Closed walks for free fermions on an infinite decorated chain of four sites per cell

Each site has one fermion mode, and the number of particles is free. H is the sum of h over all shifts of the site numbers by multiples of 4. Enclose the ground-state energy per cell, e₀, for
  (a) h = (−c₁†c₄ + c₁†c₆ − c₂†c₃ − c₃†c₄ − c₃†c₈ + c₄†c₅ − c₄†c₆ − c₄†c₇ + h.c.)
  (b) h = (c₁†c₄ + c₁†c₆ + c₂†c₃ − c₃†c₄ + c₃†c₈ − c₄†c₅ − c₄†c₆ − c₄†c₇ + h.c.) + c₁†c₁ + c₂†c₂ − c₃†c₃ + c₄†c₄
  (c) h = (c₁†c₄ + c₁†c₆ + c₂†c₃ − c₃†c₄ − 2c₃†c₈ − 2c₄†c₅ − c₄†c₆ + c₄†c₇ + h.c.)

Bounds, including intermediate ones, are rounded outwards (lower ones down, upper ones up). Percentages come from the rounded numbers as printed.

(a) Let T be the one-particle matrix, with traces per cell. Filling its negative levels gives e₀ = (tr T − S)/2, with S = tr |T|. S is bounded through the traces of powers of T, which are sums over closed walks. Here tr T = 0. Applied to each site's unit vector, T, T² and T³ give the nonzero amplitudes (with × marking repeats)
  site 1: {−1, 1 ×2}, {−1 ×5, 1, 3}, {−5, −1 ×4, 1 ×4, 2 ×2, 4, 6}
  site 2: {−1 ×2, 1}, {−1, 1 ×7, 3}, {−8, −5, −2 ×4, −1 ×11, 1, 4}
  site 3: {−1 ×4}, {−1, 1 ×6, 2 ×2, 4}, {−9 ×2, −8, −5, −3, −2 ×4, −1 ×9, 1, 2}
  site 4: {−1 ×5, 1}, {−1, 1 ×8, 6}, {−9 ×2, −8 ×2, −5, −3, −2 ×3, −1 ×8, 1 ×2, 6}
Their squared norms add up to tr T² = 3 + 3 + 4 + 6 = 16, tr T⁴ = 15 + 17 + 31 + 45 = 108 and tr T⁶ = 93 + 133 + 290 + 382 = 898. By Hölder's inequality, √((tr T²)³/tr T⁴) ≤ S ≤ √(n tr T²) for n sites. That is √(16³/108) ≤ S ≤ √(4·16), or 6.1584 ≤ S ≤ 8.

By the rows' sums of absolute values, every level has a size x between 0 and 6. Sum over the levels a polynomial that is nonnegative there, and whose only odd power is x:
  (x − 2)²(6 − x)(x + 10) = −x⁴ + 72x² − 256x + 240, so S ≤ (−108 + 72·16 + 240·4)/256 = 501/64 ≤ 7.8282
  (x² − 4x + 3)²(x² + 8x + 19) = x⁶ − 23x⁴ + 235x² − 384x + 171, so S ≤ (898 − 23·108 + 235·16 + 171·4)/384 = 1429/192 ≤ 7.4428
Finally, e₀ = −S/2.

Hence −3.7214 ≤ e₀ ≤ −3.0792, a gap of 21% of the upper bound's depth below the spectrum's mean (at 0). A grid of wavevectors gives −3.621 (uncertified).

(b) Here tr T = 2. Applied to each site's unit vector, T, T² and T³ give the nonzero amplitudes
  site 1: {−1, 1 ×3}, {−2, −1 ×3, 1 ×3, 2, 4}, {−11, −2 ×2, −1 ×4, 1 ×2, 2 ×3, 4, 7, 8}
  site 2: {−1, 1 ×3}, {−2, −1 ×3, 1 ×5, 4}, {−9, −2, −1 ×6, 1 ×2, 2 ×5, 4, 7, 8}
  site 3: {−1 ×3, 1 ×2}, {−1 ×5, 1 ×2, 2, 5}, {−8 ×2, −3, −1 ×4, 1 ×6, 2, 7, 10}
  site 4: {−1 ×4, 1 ×3}, {−2 ×2, −1 ×7, 1 ×2, 7}, {−11, −9, −8 ×2, −2 ×3, −1 ×4, 1 ×4, 2, 7, 10, 13}
So tr T² = 4 + 4 + 5 + 7 = 20, tr T⁴ = 30 + 28 + 36 + 66 = 160 and tr T⁶ = 276 + 242 + 300 + 672 = 1490. By Hölder's inequality, √(20³/160) ≤ S ≤ √(4·20), or 7.0710 ≤ S ≤ 8.9443.

Now x ≤ 7:
  (x − 2)²(7 − x)(x + 11) = −x⁴ + 89x² − 324x + 308, so S ≤ (−160 + 89·20 + 308·4)/324 = 713/81 ≤ 8.8025
  (x² − 5x + 5)²(x² + 10x + 30) = x⁶ − 35x⁴ + 575x² − 1250x + 750, so S ≤ (1490 − 35·160 + 575·20 + 750·4)/1250 = 8.312
  x(x − 3)²(7 − x)(13x² + 169x + 600) = −13x⁶ + 934x⁴ − 19953x² + 37800x, so S ≥ (13·1490 − 934·160 + 19953·20)/37800 ≥ 7.1161
Finally, e₀ = (2 − S)/2.

Hence −3.156 ≤ e₀ ≤ −2.5580, a gap of 17% of the upper bound's depth below the spectrum's mean (at 1). A grid of wavevectors gives −3.019.

(c) Here tr T = 0. Applied to each site's unit vector, T, T² and T³ give the nonzero amplitudes
  site 1: {−2, 1 ×2}, {−3, −2 ×2, −1 ×2, 2 ×2, 4, 6}, {−27, −5, −4, −2 ×3, 2 ×4, 3, 4 ×2, 9, 16}
  site 2: {−1, 1 ×2}, {−2 ×2, −1 ×3, 1, 2 ×3, 3}, {−14, −5, −4, −2 ×4, 1 ×3, 2 ×4, 3 ×2, 4 ×2, 9, 10}
  site 3: {−2, −1, 1 ×2}, {−3, −2 ×2, −1 ×2, 1 ×3, 2 ×2, 4, 7}, {−27, −12, −2 ×6, −1, 1 ×3, 2 ×3, 3, 4 ×3, 10, 19}
  site 4: {−2 ×2, −1 ×2, 1 ×2}, {−2 ×4, −1 ×5, 2, 12}, {−27 ×2, −14, −12, −4 ×2, −2, −1, 1 ×2, 2 ×5, 3 ×2, 4 ×3, 16, 19}
So tr T² = 6 + 3 + 7 + 12 = 28, tr T⁴ = 79 + 33 + 95 + 169 = 376 and tr T⁶ = 1176 + 503 + 1431 + 2540 = 5650. By Hölder's inequality, √(28³/376) ≤ S ≤ √(4·28), or 7.6408 ≤ S ≤ 10.5831.

Now x ≤ 8:
  (2x − 5)²(8 − x)(x + 13) = −4x⁴ + 491x² − 2205x + 2600, so S ≤ (−4·376 + 491·28 + 2600·4)/2205 = 2516/245 ≤ 10.2694
  (x² − 5x + 4)²(x² + 10x + 29) = x⁶ − 38x⁴ + 573x² − 1000x + 464, so S ≤ (5650 − 38·376 + 573·28 + 464·4)/1000 = 9.262
Finally, e₀ = −S/2.

Hence −4.631 ≤ e₀ ≤ −3.8204, a gap of 21% of the upper bound's depth below the spectrum's mean (at 0). A grid of wavevectors gives −4.418.